Bounding an observable with 2-RDM conditions: one C–C σ bond and two C–O π bonds of oxamide with its O3–C2–C4–O6 dihedral at 120°

Oxamide (C₂H₄N₂O₂, SMILES NC(=O)C(N)=O, with its heavy atoms numbered from the left), turned about its C2–C4 bond so that the dihedral O3–C2–C4–O6 is 120° (from 180°). Bond lengths in Å: C2–O3, C4–O6 1.21; C2–C4 1.54. We keep 6 electrons in 6 delocalized RHF/6-31G orbitals, named by their main parts, and freeze the other 40. Filled in the mean field: 1 = σ(C2–C4), 2 = π(C2–O3) − π(C4–O6), 3 = π(C2–O3) + π(C4–O6). Empty: 4 = π*(C2–O3) − π*(C4–O6), 5 = π*(C2–O3) + π*(C4–O6), 6 = σ*(C2–C4).

H = Σ h_pq E_pq + ½ Σ (pq|rs)(E_pq E_rs − δ_qr E_ps), where E_pq = a_p†a_q + b_p†b_q, and a and b annihilate up and down electrons. Our bounds are for this finite model, defined by these rounded integrals, with h_pq = h_qp, (pq|rs) = (qp|rs) = (rs|pq) and all others zero. Repulsion integrals under 2 were replaced by their mean field. All energies are in millihartree.
h11 = −2907, h22 = −2196, h33 = −2155, h44 = −1892, h55 = −1867, h66 = −1939, h12 = −14, h14 = −19, h24 = −110, h35 = −98, h56 = 2
(11|11) = 711, (11|22) = 349, (11|33) = 334, (11|44) = 428, (11|55) = 444, (11|66) = 638, (22|22) = 388, (22|33) = 392, (22|44) = 354, (22|55) = 356, (22|66) = 358, (33|33) = 399, (33|44) = 351, (33|55) = 352, (33|66) = 346, (44|44) = 381, (44|55) = 391, (44|66) = 429, (55|55) = 405, (55|66) = 448, (66|66) = 622
(12|12) = 13, (13|13) = 7, (14|14) = 32, (15|15) = 24, (16|16) = 155, (23|23) = 207, (24|24) = 75, (25|25) = 64, (26|26) = 9, (34|34) = 71, (35|35) = 68, (36|36) = 7, (45|45) = 142, (46|46) = 22, (56|56) = 28
(11|14) = 2, (11|24) = 91, (11|35) = 83, (11|56) = −2, (22|12) = 4, (22|14) = 4, (22|24) = −36, (22|35) = −33, (33|12) = 3, (33|14) = 3, (33|24) = −47, (33|35) = −43, (44|14) = 2, (44|24) = 22, (44|35) = 22, (55|24) = 34, (55|35) = 34, (66|14) = 3, (66|24) = 79, (66|35) = 75
(12|14) = 20, (12|24) = −2, (12|35) = −2, (12|36) = 8, (12|56) = 17, (13|15) = 12, (13|23) = −3, (13|26) = 7, (13|46) = 11, (14|35) = −2, (14|36) = 13, (14|56) = 27, (15|16) = −3, (15|23) = −6, (15|26) = 13, (15|45) = −3, (15|46) = 22, (16|23) = 67, (16|25) = 38, (16|34) = 24, (16|45) = 102, (16|46) = 4, (23|25) = −54, (23|34) = −78, (23|45) = 137, (24|35) = 71, (25|34) = 65, (25|45) = 7, (26|46) = 12, (34|45) = −14, (36|56) = 12, (45|46) = 4

We want two-sided bounds on A = n6, the number of electrons in σ*(C2–C4), in the lowest singlet. Which conditions matter for it? The variational 2-RDM (two-electron reduced density matrix) lower bound, or bootstrap, is a semidefinite program. Its unknowns are the one- and two-body moments (expectation values), and it minimizes ⟨H⟩ under conditions that the true state meets. The moments that it finds, the minimizer, need not be those of any state. They can be taken real, and averaged over spin rotations and the changes of orbitals' signs that leave H unchanged. We start with the sum rules ⟨N⟩ = 6, ⟨E_pq N⟩ = 6⟨E_pq⟩ and ⟨S²⟩ = 0, and with ⟨O†O⟩ ≥ 0 for every O that removes two electrons (the P condition), adds two (Q) or moves one (G). To bound A, we minimize ⟨A⟩ or ⟨−A⟩ instead, with the ceiling ⟨H⟩ ≤ −9228.78, which is just above the energy of the trial state. At each step we try further conditions, going on to larger ones, up to a limit, if none gains much. We shortlist them by their results, and from that list keep the cheapest that narrows the range at least nine tenths as much as the best. Tables also give the gain in the energy bound.

For orbital 1, say, α1 = a1†a1, β1 = b1†b1, α1′ = 1 − α1, n1 = E11, m1 = 2 − n1, S1 is its spin, and z1, s1 and d1 project on zero, single and double occupation. A configuration lists the number of electrons in each orbital. We compare with a trial state, here the lowest singlet eigenvector, at −9228.787. Its main configurations, with their weights rounded down, are 222000 94.6%, 211110 1.9%, 220200 0.67%, 202200 0.59%, 022002 0.58%, 220020 0.40%. Numbers are computed in floating point unless they are called proved. Proved bounds are rounded outwards. Unproved energies and gains can be off by 1 in their last digit, as we round them so that they add up. Working uses the printed numbers, an expectation value given without working uses the unrounded moments, and a 0 may be a small number rounded.

The trial state has ⟨A⟩ = 0.0149. Adding λA to H, made Hermitian, would change its energy by λ⟨A⟩ − ½χλ² to second order, with χ = 0.0285 per hartree. So actual states with a small extra energy g can shift ⟨A⟩ by about √(2χg). P, Q and G bound the energy by −9232.756, which is g = 3.976 below the ceiling, and that suggests a range of ±0.0151. Diagonalizing H + λA for all λ shows that actual singlet states within that g shift it by −0.0112 and +0.0189 at most.

Step 1. The range is 0.0056 to 0.0380, a width of 0.0324. We always look at the end that is further from the trial state's value. Here that is the upper end, the minimizer of ⟨−A⟩. We show a few of the moments, rounded, in units of 10⁻⁴. We mostly pick ones that differ a lot from the trial state's, or that A or a test below depends on.
moment | meaning | trial state | minimizer
m1 | holes in σ(C2–C4) | 157 | 380
n6 | electrons in σ*(C2–C4) | 149 | 380
z1 | σ(C2–C4) empty | 65 | 182
m1n6 | holes in σ(C2–C4) times electrons in σ*(C2–C4) | 272 | 737
S1·S5 | spin correlation of σ(C2–C4) and orbital 5 | 4 | 20
E61² | a pair from σ(C2–C4) to σ*(C2–C4) | −1558 | −2505
E21E65 | electrons from σ(C2–C4) to orbital 2 and from orbital 5 to σ*(C2–C4) | −145 | −357
Against the trial state, the minimizer changes the terms of H that move no electrons by +25.99. Among the others, it saves most on moving a pair from σ(C2–C4) to σ*(C2–C4) (−14.67), then two electrons from σ(C2–C4) and orbital 2 to orbital 5 and σ*(C2–C4) (−4.80).
With K = n4 + n5 + n6 electrons excited, ⟨K(K − 1)⟩/⟨K⟩ would be 1 for double excitations alone. It is 1.02 in the trial state and 1.63 in the minimizer, whose excitations come in larger bunches.

To find the numbered tests, we scan thousands of simple inequalities at the minimizer, and pick a few that it breaks, favouring short ones with a large estimated gain.

Erdahl's T2 condition is ⟨O†O + OO†⟩ ≥ 0 for any sum O of products of a creator followed by two annihilators. The three-body terms cancel.
(1) This tests the amplitude for moving two electrons from σ(C2–C4) and orbital 4 to orbital 3 and σ*(C2–C4) with the T2 operators u = b1†a1a6, v = b2†a1a5 and w = b3†a1a4, writing (u,v) for ⟨u†v + vu†⟩.
(u,u) = ⟨α1β1′α6 + α1′β1α6′⟩ = ⟨½ m1 − z1 + ⅔ S1·S6⟩ = ½(380) − 182 + ⅔(−14) ≈ −1.3, which is already impossible
(v,v) = ⟨α1β2′α5 + α1′β2α5′⟩ = ⟨½ m1 − ¼ m1m2 − ¼ m1n5 + ¼ m2n5 + ⅓ S1·S2 + ⅓ S1·S5 + ⅓ S2·S5⟩ = ½(380) − ¼(189) − ¼(201) + ¼(449) + ⅓(−23) + ⅓(20) + ⅓(1) ≈ 204
(w,w) = ⟨α1β3′α4 + α1′β3α4′⟩ = ⟨½ m1 − ¼ m1m3 − ¼ m1n4 + ¼ m3n4 + ⅓ S1·S3 + ⅓ S1·S4 + ⅓ S3·S4⟩ = ½(380) − ¼(205) − ¼(199) + ¼(626) + ⅓(8) + ⅓(−4) + ⅓(26) = 255.5
(u,v) = ⟨−a6†b2†b1a5⟩ = ⟨−⅓ E21E65 − ⅙ E61E25⟩ = −⅓(−357) − ⅙(232) ≈ 80
(u,w) = ⟨−a6†b3†b1a4⟩ = ⟨−⅓ E31E64 − ⅙ E61E34⟩ = −⅓(−330) − ⅙(105) = 92.5
(v,w) = ⟨−a5†b3†b2a4⟩ = ⟨−⅓ E32E54 − ⅙ E52E34⟩ = −⅓(−408) − ⅙(157) ≈ 110
For O = 5u − v − w, (O,O) = 25(−1.3) + 204 + 255.5 − 10(80) − 10(92.5) + 2(110) = −1078, which is impossible. The trial state gives 137.

(2) The spin of orbital 5 can couple to σ(C2–C4) only while that holds one electron, and S1·S5 is −¾ in a singlet and ¼ in a triplet. So S1·S5 ≤ ¼ s1.
⟨¼ s1 − S1·S5⟩ = ¼(17) − 20 = −15.75, which is impossible. The trial state gives 2.8.

(3) An odd number of electrons in σ(C2–C4), orbital 2 and σ*(C2–C4) leaves a net spin. With Y = m1 − m2 − n6 + 1 and T = S1 + S2 − S6, Y + 2Tz is odd, so its square is at least 1, and averaging over rotations gives 3Y² + 4T² ≥ 3.
⟨Y²⟩ = ⟨1 + 3 m1 − m2 − n6 + 2 z1 + 2 z2 + 2 d6 − 2 m1m2 − 2 m1n6 + 2 m2n6⟩ = 10000 + 3(380) − 483 − 380 + 2(182) + 2(116) + 2(179) − 2(189) − 2(737) + 2(136) = 9651
⟨T²⟩ = ⟨¾ s1 + ¾ s2 + ¾ s6 + 2 S1·S2 − 2 S1·S6 − 2 S2·S6⟩ = ¾(17) + ¾(252) + ¾(23) + 2(−23) − 2(−14) − 2(24) = 153
⟨3Y² + 4T² − 3⟩ = 3(9651) + 4(153) − 30000 = −435, which is impossible. The trial state gives 214.

T1 is like T2, but for products of three annihilators. T2′ extends T2 by letting each of its two squares add its own single annihilators, on any of the same orbitals, to O. Braces limit O to some orbitals. Three sets in braces give the orbitals for each of O's three factors. We can ask that a few orbitals have a positive reduced density matrix, with only the electron numbers and spins that the other orbitals can complete. Its higher moments are new unknowns, shared with any other condition on those orbitals. The Brillouin conditions are ⟨[H, E_pq]⟩ = 0, which holds in any eigenstate.
A condition's cost is its number of Lagrange multipliers: one for an equation or inequality, and r(r + 1)/2 for each spin block with r rows, which makes 2034 for P, Q and G.
To search for good orbitals for a type of condition, we estimate the gains of many choices for the end that we look at, solve with up to three of the most promising, and list the best for that end. Other candidates may just take the orbitals of a numbered test. In all we solve with 14 conditions, and list 9.
condition | cost | energy gain | least ⟨A⟩ | greatest ⟨A⟩ | width
(3) alone | 1 | 0.061 | 0.0056 | 0.0376 | 0.0320
(1) with any coefficients | 6 | 1.114 | 0.0060 | 0.0332 | 0.0272
density matrix of {1,5} | 15 | 0.037 | 0.0056 | 0.0377 | 0.0321
Brillouin conditions | 15 | 0.000 | 0.0056 | 0.0380 | 0.0324
(2) for every choice of orbitals | 30 | 0.123 | 0.0056 | 0.0375 | 0.0319
T1 on {1,4,6} | 37 | 0.169 | 0.0056 | 0.0372 | 0.0316
density matrix of {1,2,6} | 105 | 0.488 | 0.0059 | 0.0360 | 0.0301
density matrix of {1,3,6} | 105 | 0.500 | 0.0059 | 0.0359 | 0.0300
T2′ on {4,6}†{6}{1,3} | 146 | 0.252 | 0.0056 | 0.0365 | 0.0309
The Brillouin conditions close 0% of the energy gap, and 0% of the range. We keep (1) with any coefficients.

Step 2. We look at the upper end, the minimizer of ⟨−A⟩.
moment | meaning | trial state | minimizer
d6 | σ*(C2–C4) doubly occupied | 61 | 164
m1 | holes in σ(C2–C4) | 157 | 350
n6 | electrons in σ*(C2–C4) | 149 | 332
m1n6 | holes in σ(C2–C4) times electrons in σ*(C2–C4) | 272 | 649
E61² | a pair from σ(C2–C4) to σ*(C2–C4) | −1558 | −2253
⟨K(K − 1)⟩/⟨K⟩ is 1.70, against 1.02 in the trial state.

(4) This tests the amplitude for moving two electrons from σ(C2–C4) and orbital 5 to orbital 2 and σ*(C2–C4) with the T2 operators u = b6†b1a6, v = b5†b2a6 and w = a5†a2a6.
(u,u) = ⟨β1α6β6′ + β1′α6′β6⟩ = ⟨½ n6 − d6 − ⅔ S1·S6⟩ = ½(332) − 164 − ⅔(−7) ≈ 6.7
(v,v) = ⟨β2β5′α6 + β2′β5α6′⟩ = ⟨½ n6 + ¼ m2n5 − ¼ m2n6 − ¼ n5n6 − ⅓ S2·S5 − ⅓ S2·S6 + ⅓ S5·S6⟩ = ½(332) + ¼(479) − ¼(112) − ¼(190) − ⅓(1) − ⅓(14) + ⅓(−9) ≈ 202
(w,w) = ⟨α2α5′α6 + α2′α5α6′⟩ = ⟨½ n6 + ¼ m2n5 − ¼ m2n6 − ¼ n5n6 − ⅓ S2·S5 + ⅓ S2·S6 − ⅓ S5·S6⟩ = ½(332) + ¼(479) − ¼(112) − ¼(190) − ⅓(1) + ⅓(14) − ⅓(−9) ≈ 218
(u,v) = ⟨−b2†b6†b5b1⟩ = ⟨−⅙ E21E65 + ⅙ E61E25⟩ = −⅙(−287) + ⅙(223) = 85
(u,w) = ⟨a2†b6†b1a5⟩ = ⟨⅙ E21E65 + ⅓ E61E25⟩ = ⅙(−287) + ⅓(223) = 26.5
(v,w) = ⟨a2†b5†b2a5⟩ = ⟨−⅔ S2·S5⟩ = −⅔(1) ≈ −0.7
For O = 9u − 3v − w, (O,O) = 81(6.7) + 9(202) + 218 − 54(85) − 18(26.5) + 6(−0.7) = −2492.5, which is impossible. The trial state gives 448.

(5) This tests the amplitude for moving a pair from σ(C2–C4) to orbital 2 with the T1 operators u = a1b1a6 and v = a2b2a6.
(u,u) = ⟨α1β1α6 + α1′β1′α6′⟩ = ⟨½ n6 + z1 − ½ m1n6⟩ = ½(332) + 147 − ½(649) = −11.5, which is already impossible
(v,v) = ⟨α2β2α6 + α2′β2′α6′⟩ = ⟨½ n6 + z2 − ½ m2n6⟩ = ½(332) + 105 − ½(112) = 215
(u,v) = ⟨a2†b2†b1a1⟩ = ⟨½ E21²⟩ = ½(138) = 69
For O = 5u − v, (O,O) = 25(−11.5) + 215 − 10(69) = −762.5, which is impossible. The trial state gives 46.

Doublet or quartet limits O to that spin.
We solve with 15 conditions, and list 8.
condition | cost | energy gain | least ⟨A⟩ | greatest ⟨A⟩ | width
(4) alone | 1 | 0.184 | 0.0060 | 0.0317 | 0.0257
T1 on {6}{1,2}{1,2} | 11 | 0.357 | 0.0061 | 0.0311 | 0.0250
Brillouin conditions | 15 | 0.006 | 0.0060 | 0.0332 | 0.0272
doublet T1 on {6}{1,4,5}{1,4,5} | 45 | 0.965 | 0.0068 | 0.0288 | 0.0220
quartet T2 on {3,4,6}†{1,6}{3,6} | 45 | 0.180 | 0.0061 | 0.0321 | 0.0260
T2 on {5,6}†{6}{1,2} | 46 | 0.217 | 0.0060 | 0.0315 | 0.0255
T1 on {6}{1,4,5}{1,4,5} | 51 | 1.019 | 0.0070 | 0.0287 | 0.0217
density matrix of {1,2,6} | 105 | 0.664 | 0.0064 | 0.0295 | 0.0231
We keep doublet T1 on {6}{1,4,5}{1,4,5}.

Step 3. We look at the upper end, the minimizer of ⟨−A⟩.
moment | meaning | trial state | minimizer
d4 | orbital 4 doubly occupied | 135 | 180
m1 | holes in σ(C2–C4) | 157 | 297
n6 | electrons in σ*(C2–C4) | 149 | 288
m1n6 | holes in σ(C2–C4) times electrons in σ*(C2–C4) | 272 | 508
E61² | a pair from σ(C2–C4) to σ*(C2–C4) | −1558 | −2087
⟨K(K − 1)⟩/⟨K⟩ is 1.61, against 1.02 in the trial state.

(6) This tests the amplitude for moving two electrons from orbitals 2 and 4 to orbitals 3 and 5 with the T2 operators u = b4†a2a4, v = b4†a3a5 and w = b6†a1a5.
(u,u) = ⟨α2α4β4′ + α2′α4′β4⟩ = ⟨½ n4 − d4 + ⅔ S2·S4⟩ = ½(538) − 180 + ⅔(−43) ≈ 60
(v,v) = ⟨α3β4′α5 + α3′β4α5′⟩ = ⟨½ n5 + ¼ m3n4 − ¼ m3n5 − ¼ n4n5 + ⅓ S3·S4 + ⅓ S3·S5 + ⅓ S4·S5⟩ = ½(420) + ¼(648) − ¼(470) − ¼(376) + ⅓(33) + ⅓(−30) + ⅓(−115) ≈ 123
(w,w) = ⟨α1α5β6′ + α1′α5′β6⟩ = ⟨½ n5 − ¼ m1n5 + ¼ m1n6 − ¼ n5n6 + ⅓ S1·S5 + ⅓ S1·S6 + ⅓ S5·S6⟩ = ½(420) − ¼(186) + ¼(508) − ¼(126) + ⅓(5) + ⅓(−12) + ⅓(−7) ≈ 254
(u,v) = ⟨a3†a5†a4a2⟩ = ⟨⅙ E32E54 − ⅙ E52E34⟩ = ⅙(−414) − ⅙(169) ≈ −97
(u,w) = 0
(v,w) = ⟨−a3†b6†b4a1⟩ = ⟨−⅓ E31E64 − ⅙ E61E34⟩ = −⅓(−236) − ⅙(112) = 60
For O = 6u + 5v − w, (O,O) = 36(60) + 25(123) + 254 + 60(−97) − 12(0) − 10(60) = −931, which is impossible. The trial state gives 253.

(7) An odd number of electrons in σ(C2–C4), orbital 3 and σ*(C2–C4) leaves a net spin. With Y = m1 − m3 − n6 + 1 and T = S1 + S3 + S6, Y + 2Tz is odd, so 3Y² + 4T² ≥ 3.
⟨Y²⟩ = ⟨1 + 3 m1 − m3 − n6 + 2 z1 + 2 z3 + 2 d6 − 2 m1m3 − 2 m1n6 + 2 m3n6⟩ = 10000 + 3(297) − 493 − 288 + 2(120) + 2(133) + 2(118) − 2(174) − 2(508) + 2(117) = 9722
⟨T²⟩ = ⟨¾ s1 + ¾ s3 + ¾ s6 + 2 S1·S3 + 2 S1·S6 + 2 S3·S6⟩ = ¾(57) + ¾(227) + ¾(52) + 2(−7) + 2(−12) + 2(−35) = 144
⟨3Y² + 4T² − 3⟩ = 3(9722) + 4(144) − 30000 = −258, which is impossible. The trial state gives 145.

We solve with 29 conditions, and list 10. From a long list like this one we also drop some at random, but never the best of all for that end.
condition | cost | energy gain | least ⟨A⟩ | greatest ⟨A⟩ | width
(7) alone | 1 | 0.004 | 0.0068 | 0.0287 | 0.0219
Brillouin conditions | 15 | 0.015 | 0.0068 | 0.0287 | 0.0219
(7) for every choice of orbitals | 60 | 0.004 | 0.0068 | 0.0287 | 0.0219
quartet T2 on {2,4,5,6}†{2,4,5}{3,4,5} | 300 | 0.243 | 0.0072 | 0.0278 | 0.0206
T2 on {4,6}†{4,5}{1,2,3} | 378 | 0.118 | 0.0070 | 0.0281 | 0.0211
T2′ on {1,2,6} | 606 | 0.033 | 0.0068 | 0.0285 | 0.0217
T1 on {2,3,6}{3,4,5}{2,3,5,6} | 616 | 0.340 | 0.0072 | 0.0267 | 0.0195
T1 on {2,3,4,5,6} | 875 | 0.430 | 0.0074 | 0.0262 | 0.0188
T2′ on {2,4,6}†{1,2,3}{1,4,5} | 2316 | 0.357 | 0.0072 | 0.0267 | 0.0195
all of T1 | 2695 | 1.426 | 0.0105 | 0.0212 | 0.0107
We keep all of T1.

For comparison, we add whole conditions to P, Q and G in place of ours.
condition | cost | energy gap | width | width with the Brillouin conditions too
all of T1 | 2695 | 0.464 | 0.0107 | 0.0107
all of T2′ | 30201 | 0.034 | 0.0031 | 0.0031

For the conditions that we kept, the Lagrange multipliers write A and −A as constants plus terms with nonnegative expectation values (sum-of-squares certificates, too long to print). Rounding them and the trial state, checking in exact arithmetic and rounding the result outwards proves 0.0104 ≤ ⟨A⟩ ≤ 0.0212.